One electron in BeH₄⁷⁺, with neighbouring nuclei 0.8 bohr apart

Nuclei of charges 1, 1, 4, 1 and 1 are fixed in that order on a line, 0.8 bohr apart. In atomic units and in the continuum, an electron has h = −∇²/2 − Σ Zₖ/rₖ. Bound its lowest level E.

Final and intermediate bounds are rounded outwards (lower ones down, upper ones up), with their coefficients rounded in the safe direction. Gaps come from the printed bounds.

1. The united atom. With kinetic shares 1/8, 1/8, 1/2, 1/8, 1/8, h is an average of atoms of charge 8, so E ≥ −8²/2 = −32.

2. One function on each nucleus. With K = (κ² − ∇²)/2, each 1/rₖ is K/κ on e^(−κrₖ) and at most K/(2κ) on its K-orthogonal complement (Coulomb Sturmians). In K's inner product their normalized overlap is S = (1 + κd)e^(−κd) at distance d. So h's nth level is at least −κ²/2 if Σ Zₖ + λₙ ≤ 2κ, where λₙ is the nth largest eigenvalue of SₖₗZₗ.
At κ = 6.02, S is at most 0.0472 (d = 0.8), 0.0007 (d = 1.6), 0.0001 (d = 2.4) and 0.0001 (d = 3.2), and λ₁ is at most the largest row sum with the weights 0.01, 0.063, 1, 0.063, 0.01:
nuclei 1 and 5: 1 + (0.063·0.0472 + 4·0.0007 + 0.063·0.0001 + 0.01·0.0001)/0.01 ≤ 1.579
nuclei 2 and 4: 1 + (4.01·0.0472 + 0.063·0.0007 + 0.01·0.0001)/0.063 ≤ 4.006
nucleus 3: 4 + 0.126·0.0472 + 0.02·0.0007 ≤ 4.006
As 8 + 4.006 ≤ 2·6.02, E ≥ −6.02²/2 ≥ −18.13.

3. A ball around each nucleus. For any vector field F, −∇² ≥ div F − F². Take F outward, of size Z(1 − x²) with x = r/a, in disjoint balls of radius a, and zero outside. In a ball that leaves the potential −W, with W ≤ Z²(1 − x²)²/2 + 2Zx/a + Σ Zₖ/(dₖ − ax), summed over the other nuclei at distances dₖ. That sum is convex, so it lies below its chord. The resulting quartic is convex for x ≥ 0.6, and below that x² − x⁴/2 ≥ 0.82x². Outside the balls the attraction is harmonic, so it peaks on a surface, where it's below W. Hence E ≥ −max W.
Nuclei 1 and 5, a = 0.28: the chord runs from 1/0.8 + 4/1.6 + 1/2.4 + 1/3.2 ≤ 4.480 to 1/0.52 + 4/1.32 + 1/2.12 + 1/2.92 ≤ 5.768, so
W ≤ 4.98 + 8.431x − x² + x⁴/2 ≤ max(4.98 + 0.6·8.431 − 0.36·0.82, 12.911) ≤ 12.92.
Nuclei 2 and 4, a = 0.28: the chord runs from 5/0.8 + 1/1.6 + 1/2.4 ≤ 7.292 to 5/0.52 + 1/1.32 + 1/2.12 ≤ 10.85, so
W ≤ 7.792 + 10.71x − x² + x⁴/2 ≤ max(7.792 + 0.6·10.71 − 0.36·0.82, 18.002) ≤ 18.01.
Nucleus 3, a = 0.52: the chord runs from 2/0.8 + 2/1.6 = 3.75 to 2/0.28 + 2/1.08 ≤ 8.995, so
W ≤ 11.75 + 20.63x − 16x² + 8x⁴ ≤ max(11.75 + 0.6·20.63 − 0.36·13.12, 24.38) = 24.38.
So E ≥ −24.38.

4. A trial state. Put e^(−s) at nucleus 3, with s = 4r. Its kinetic energy is (1/2)·4², and its potential is 4·v(s), with v = 1/s − (1/s + 1)e^(−2s).
Charge 4 at the centre: v = 1.
Charge 2 at distance 0.8: s = 3.2 and v ≥ 0.31031.
Charge 2 at distance 1.6: s = 6.4 and v ≥ 0.15624.
So E ≤ (1/2)·4² − 4·(4 + 2·0.31031 + 2·0.15624) ≤ −11.73.

Result: −18.13 ≤ E ≤ −11.73. Relative to the trial state's total binding, 11.73, the gaps are 173% (united atom), 54.6% (Sturmians) and 108% (balls). The nuclei repel by 10/0.8 + 9/1.6 + 2/2.4 + 1/3.2 ≥ 19.27, so the total is at least 1.14, above the −8 of separated nuclei.

Second case. Nuclei of charges 1, 1, 4, 1 and 1 are fixed in that order on a line, 1.2 bohr apart.

1. The united atom. As in the last case.

2. One function on each nucleus.
At κ = 6.01, S is at most 0.0061 (d = 1.2), 0.0001 (d = 2.4), 0.0001 (d = 3.6) and 0.0001 (d = 4.8), and λ₁ is at most the largest row sum with the weights 0.01, 0.01, 1, 0.01, 0.01:
nuclei 1 and 5: 1 + (0.01·0.0061 + 4·0.0001 + 0.01·0.0001 + 0.01·0.0001)/0.01 ≤ 1.047
nuclei 2 and 4: 1 + (4.01·0.0061 + 0.01·0.0001 + 0.01·0.0001)/0.01 ≤ 3.447
nucleus 3: 4 + 0.02·0.0061 + 0.02·0.0001 ≤ 4.001
As 8 + 4.001 ≤ 2·6.01, E ≥ −6.01²/2 ≥ −18.07.

3. A ball around each nucleus.
Nuclei 1 and 5, a = 0.42: the chord runs from 1/1.2 + 4/2.4 + 1/3.6 + 1/4.8 ≤ 2.987 to 1/0.78 + 4/1.98 + 1/3.18 + 1/4.38 ≤ 3.846, so
W ≤ 3.487 + 5.621x − x² + x⁴/2 ≤ max(3.487 + 0.6·5.621 − 0.36·0.82, 8.608) ≤ 8.61.
Nuclei 2 and 4, a = 0.42: the chord runs from 5/1.2 + 1/2.4 + 1/3.6 ≤ 4.862 to 5/0.78 + 1/1.98 + 1/3.18 ≤ 7.230, so
W ≤ 5.362 + 7.130x − x² + x⁴/2 ≤ max(5.362 + 0.6·7.130 − 0.36·0.82, 11.992) ≤ 12.00.
Nucleus 3, a = 0.78: the chord runs from 2/1.2 + 2/2.4 = 2.5 to 2/0.42 + 2/1.62 ≤ 5.997, so
W ≤ 10.5 + 13.76x − 16x² + 8x⁴ ≤ max(10.5 + 13.76²/(4·13.12), 16.26) = 16.26.
So E ≥ −16.26.

4. A trial state. Put e^(−s) at nucleus 3, with s = 4r. Its kinetic energy is (1/2)·4², and its potential is 4·v(s), with v = 1/s − (1/s + 1)e^(−2s).
Charge 4 at the centre: v = 1.
Charge 2 at distance 1.2: s = 4.8 and v ≥ 0.20825.
Charge 2 at distance 2.4: s = 9.6 and v ≥ 0.10416.
So E ≤ (1/2)·4² − 4·(4 + 2·0.20825 + 2·0.10416) ≤ −10.49.

Result: −16.26 ≤ E ≤ −10.49. Relative to the trial state's total binding, 10.49, the gaps are 205% (united atom), 72.3% (Sturmians) and 55.0% (balls). The nuclei repel by 10/1.2 + 9/2.4 + 2/3.6 + 1/4.8 ≥ 12.84, so the total is at least −3.42, above the −8 of separated nuclei.

Third case. Nuclei of charges 1, 1, 4, 1 and 1 are fixed in that order on a line, 1.65 bohr apart.

1. The united atom. As in the last case.

2. A ball around each nucleus.
Nuclei 1 and 5, a = 0.5775: the chord runs from 1/1.65 + 4/3.3 + 1/4.95 + 1/6.6 ≤ 2.172 to 1/1.0725 + 4/2.7225 + 1/4.3725 + 1/6.0225 ≤ 2.797, so
W ≤ 2.672 + 4.089x − x² + x⁴/2 ≤ max(2.672 + 0.6·4.089 − 0.36·0.82, 6.261) = 6.261.
Nuclei 2 and 4, a = 0.5775: the chord runs from 5/1.65 + 1/3.3 + 1/4.95 ≤ 3.536 to 5/1.0725 + 1/2.7225 + 1/4.3725 ≤ 5.259, so
W ≤ 4.036 + 5.187x − x² + x⁴/2 ≤ max(4.036 + 0.6·5.187 − 0.36·0.82, 8.723) = 8.723.
Nucleus 3, a = 1.0725: the chord runs from 2/1.65 + 2/3.3 ≤ 1.819 to 2/0.5775 + 2/2.2275 ≤ 4.362, so
W ≤ 9.819 + 10.01x − 16x² + 8x⁴ ≤ max(9.819 + 10.01²/(4·13.12), 11.829) = 11.829.
So E ≥ −11.829.

3. A trial state. Put e^(−s) at nucleus 3, with s = 4r. Its kinetic energy is (1/2)·4², and its potential is 4·v(s), with v = 1/s − (1/s + 1)e^(−2s).
Charge 4 at the centre: v = 1.
Charge 2 at distance 1.65: s = 6.6 and v ≥ 0.15151.
Charge 2 at distance 3.3: s = 13.2 and v ≥ 0.075757.
So E ≤ (1/2)·4² − 4·(4 + 2·0.15151 + 2·0.075757) ≤ −9.818.

Result: −11.829 ≤ E ≤ −9.818. Relative to the trial state's total binding, 9.818, the gaps are 226% (united atom) and 20.5% (balls). The nuclei repel by 10/1.65 + 9/3.3 + 2/4.95 + 1/6.6 ≥ 9.343, so the total is at least −2.486, above the −8 of separated nuclei.